The vorticity at which a superconducting disc nucleates in a non-uniform field

The linearized Ginzburg–Landau operator H = (−i∇ − A)² − 6r² acts on the continuum disc r < 1, with ∂ψ/∂r = −½ψ at r = 1. The field is B = 2 − 8r², plus a line of 0.5 flux quanta at the centre, where ψ vanishes, so A_φ = 0.5/r + r − 2r³. Which angular factor e^(imφ) has the lowest level E, and what is E?

Bounds are rounded outwards (lower ones down, upper ones up). Gaps come from the printed numbers.

The enclosed flux is Φ = 0.5 + r² − 2r⁴ quanta, and sector m has the potential (m − Φ)²/r² − 6r². Since −0.5 ≤ Φ ≤ 0.625, any m < −1 or m > 1 has a higher potential everywhere than the nearer of those two, and can't be lowest. Put x = r² and write the radial function as r^|m − 0.5| f(x). For f > 0 obeying the boundary conditions, a sector's lowest level lies within the range of Hf/f (Barta). When its numerator and denominator are expanded in x^j(1 − x)^(n − j), with n the larger degree, Hf/f is a weighted mean of the ratios of their coefficients. Numerical solutions suggest separating the sectors at −0.66.

m = 0: Hf = −4x f″ − 6f′ + (1 − 7x − 4x² + 4x³)f, with f′(1) = −½f(1).
  f = 13 + 5x − 6x² − x³ + x⁴, f′ = 5 − 12x − 3x² + 4x³,
  Hf/f = (−17 + 34x − 51x² + x³ + 52x⁴ − 27x⁵ − 8x⁶ + 4x⁷)/(13 + 5x − 6x² − x³ + x⁴).
The ratios are −17/13 ≈ −1.31, −85/96 ≈ −0.89, −204/297 ≈ −0.69, −339/499 ≈ −0.68, −369/492 ≈ −0.75, −222/285 ≈ −0.78, −72/90 ≈ −0.80, −12/12 ≈ −1.00, all below −0.66.

m = −1: Hf = −4x f″ − 10f′ + (3 − 11x − 4x² + 4x³)f, with f′(1) = −f(1).
  f = 2 − x, f′ = −1,
  Hf/f = (16 − 25x + 3x² + 12x³ − 4x⁴)/(2 − x).
The ratios are 16/2 ≈ 8.00, 39/7 ≈ 5.57, 24/9 ≈ 2.67, 7/5 ≈ 1.40, 2/1 ≈ 2.00, all above −0.66.

m = 1: Hf = −4x f″ − 6f′ − (1 + 3x + 4x² − 4x³)f, with f′(1) = −½f(1).
  f = 29 − 2x − 4x² − 3x³ + 2x⁴, f′ = −2 − 8x − 9x² + 8x³,
  Hf/f = (−17 − 5x + 20x² − 5x³ + 15x⁴ − 10x⁵ − 20x⁶ + 8x⁷)/(29 − 2x − 4x² − 3x³ + 2x⁴).
The ratios are −17/29 ≈ −0.59, −124/201 ≈ −0.62, −367/593 ≈ −0.62, −575/962 ≈ −0.60, −500/925 ≈ −0.54, −227/527 ≈ −0.43, −64/165 ≈ −0.39, −14/22 ≈ −0.64, all above −0.66.

So the ground state has m = 0. Polynomials fitted to flatten Hf/f about the numerical energies, checked exactly, for it and for m = 1, which lies about 0.281 higher:
degree | E ≥ | E ≤ | m = 1 level ≥ | ≤ | E's gap/splitting | seconds
3 | −1.04 | −0.59 | −0.68 | −0.41 | 1.6 | 0.008
4 | −0.842 | −0.809 | −0.560 | −0.529 | 0.12 | 0.01
6 | −0.82575 | −0.82525 | −0.54479 | −0.54436 | 0.0018 | 0.02
8 | −0.8255055 | −0.8255003 | −0.5445787 | −0.5445738 | 1.9e-5 | 0.03
11 | −0.8255029028 | −0.8255028941 | −0.5445762506 | −0.5445762466 | 3.1e-8 | 0.04

The candidate sectors' lowest levels are about 3.045 (m = −1), −0.826 (m = 0) and −0.545 (m = 1).

The lowest sector as B is scaled, with the flux line fixed:
factor | m | lower | upper
0.3 | 0 | −0.8920 | −0.8919
0.55 | 0 | −0.8896 | −0.8895
0.85 | 0 | −0.8555 | −0.8554
1 | 0 | −0.8256 | −0.8255
1.1 | 0 | −0.8007 | −0.8006